Deep tunnelling of CD₃ in 1-bromo-1-chloro-1-fluoroethane

The CD₃ group of 1-bromo-1-chloro-1-fluoroethane (SMILES CC(F)(Cl)Br) turns about its C–C bond. In cm⁻¹, on 2π-periodic functions,

H = −2.65 d²/dφ² + V, V = 1671(1 − cos 3φ)/2 + 10(1 − cos 6φ)/2.

V was fitted to MP2/def2-TZVP energies along a relaxed scan, and F = 2.65 comes from the reduced moment of inertia; the rounded numbers define H.

The ground state, of energy E₀, has period 2π/3. The lowest level whose state gains a phase exp(2πi/3) over that angle lies higher by δ. Bound δ without subtracting two energies. All claims are about this model, not about experiment.

Bounds on E₀, δ and the integrals M and R are rounded outwards (lower ones down, upper ones up), but the tabulated q± and ψ± to the nearest. Ratios, percentages and bounds on δ come from the printed numbers.

Put θ = 3φ, let ψ be the ground state, and write M = ∫ψ² dθ and R = ∫ψ⁻² dθ over one period. Write the other state as fψ, with f(θ + 2π) = exp(2πi/3)f(θ). Then δ = min 23.85∫ψ²|f′|²/∫ψ²|f|². Over any period f changes by √3|f|, so by Cauchy–Schwarz 3|f|² ≤ R∫ψ²|f′|², and δ ≥ 71.55/(MR). Since 4·10 < 1671, V rises all the way from θ = 0 to π, and ψ falls. Now try f = 1 + (exp(2πi/3) − 1)t, with t(θ) = R⁻¹∫₀^θ ψ⁻². It has |f|² = 1 − 3t(1 − t), and ψ²t ≤ θ/R up to π, so ∫ψ²|f|² ≥ M − 3π²/R and δ ≤ 71.55/(MR − 3π²).

A rough E₀ is enough. With c = cos θ, exp(4.1c) has local energy 444.5815 − 737.715c + 390.9185c² ≥ 96.5, which is Barta's lower bound. The state cos^16(θ/2) has ⟨c⟩ = 16/17 and energy 23.85·16²/124 + 1671/34 + 10·33/(17·18) ≈ 49.24 + 49.15 + 1.08. So 96.5 ≤ E₀ ≤ 99.5.

Start at the barrier top with ψ = 1, ψ′ = 0, and follow ψ″ = qψ, q = (V − E₀)/23.85, into the well. By Sturm's comparison a larger q makes ψ larger. On 8 steps of 22.5°, use q₊ = (max V − 96.5)/23.85 or q₋ = (min V − 99.5)/23.85, with values of ψ± at each step's end:

θ | V | q₋ | q₊ | ψ₋ | ψ₊
180° to 157.5° | 1671.0 to 1608.9 | 63.29 | 66.02 | 11.4 | 12.2
157.5° to 135° | 1608.9 to 1431.3 | 55.84 | 63.41 | 221 | 280
135° to 112.5° | 1431.3 to 1163.8 | 44.62 | 55.97 | 3220 | 5450
112.5° to 90° | 1163.8 to 845.5 | 31.28 | 44.75 | 31800 | 79900
90° to 67.5° | 845.5 to 524.3 | 17.81 | 31.40 | 193000 | 791000
67.5° to 45° | 524.3 to 249.7 | 6.298 | 17.94 | 672000 | 4830000
45° to 22.5° | 249.7 to 65.1 | −1.444 | 6.424 | 1280000 | 1.69×10⁷
22.5° to 0° | 65.1 to 0.0 | −4.172 | −1.318 | held | 3.27×10⁷

The first entries are cosh(7.955π/8) and cosh(8.125π/8). ψ₋ is held constant from the step on which it would turn down, since the true ψ keeps rising. Integrating exactly, M ≤ 2∫ψ₊² ≤ 6.13×10¹⁴ and R ≤ 2∫ψ₋⁻² ≤ 0.2515, which already proves δ ≥ 4.64×10⁻¹³ cm⁻¹. The table refines the steps, and its starred rows use 99.388 ≤ E₀ ≤ 99.39, from 15 plane waves and a Schur complement.

steps | M | R | δ | upper/lower | time
8 | [2.25×10¹², 6.13×10¹⁴] | [0.2461, 0.2515] | [4.64×10⁻¹³, 1.30×10⁻¹⁰] | 280 | 1 ms
20 | [1.35×10¹³, 1.32×10¹⁴] | [0.2462, 0.2474] | [2.19×10⁻¹², 2.16×10⁻¹¹] | 9.9 | 2 ms
100 | [3.33×10¹³, 5.56×10¹³] | [0.24634, 0.24671] | [5.21×10⁻¹², 8.73×10⁻¹²] | 1.68 | 8 ms
500 | [3.97×10¹³, 4.67×10¹³] | [0.24638, 0.24665] | [6.21×10⁻¹², 7.32×10⁻¹²] | 1.18 | 30 ms
2500 | [4.11×10¹³, 4.51×10¹³] | [0.24639, 0.24664] | [6.43×10⁻¹², 7.07×10⁻¹²] | 1.100 | 200 ms
2500* | [4.125×10¹³, 4.199×10¹³] | [0.2466194, 0.2466247] | [6.90×10⁻¹², 7.04×10⁻¹²] | 1.020 | 200 ms
20000* | [4.1570×10¹³, 4.1665×10¹³] | [0.24662165, 0.24662244] | [6.963×10⁻¹², 6.980×10⁻¹²] | 1.0024 | 1.5 s

At 2500 steps the rough E₀ accounts for 79% of ln(upper/lower). In the end E₀ is known to 0.002 cm⁻¹ and δ to 1.7×10⁻¹⁴, or 0.24% of itself; subtraction would need both levels to 16 digits (uncertified, it gives 6.9711×10⁻¹²). Half a tunnelling period of the CD₃ group in 1-bromo-1-chloro-1-fluoroethane is about 2.4 s. Mathieu's deep-well formula 143.1·√(2/π)·s^(3/4)·exp(−4√s), with s = 1671/23.85 ≈ 70.0629 and the term 10(1 − cos 6φ)/2 ignored, gives 7.96×10⁻¹², or 1.14 times the lower bound.

Gaps and ratios use the printed bounds unless stated. Intermediate decimals and uncertified values are each rounded from full precision. The final bounds are the row with 20000 steps, and the worked staircase is the first row.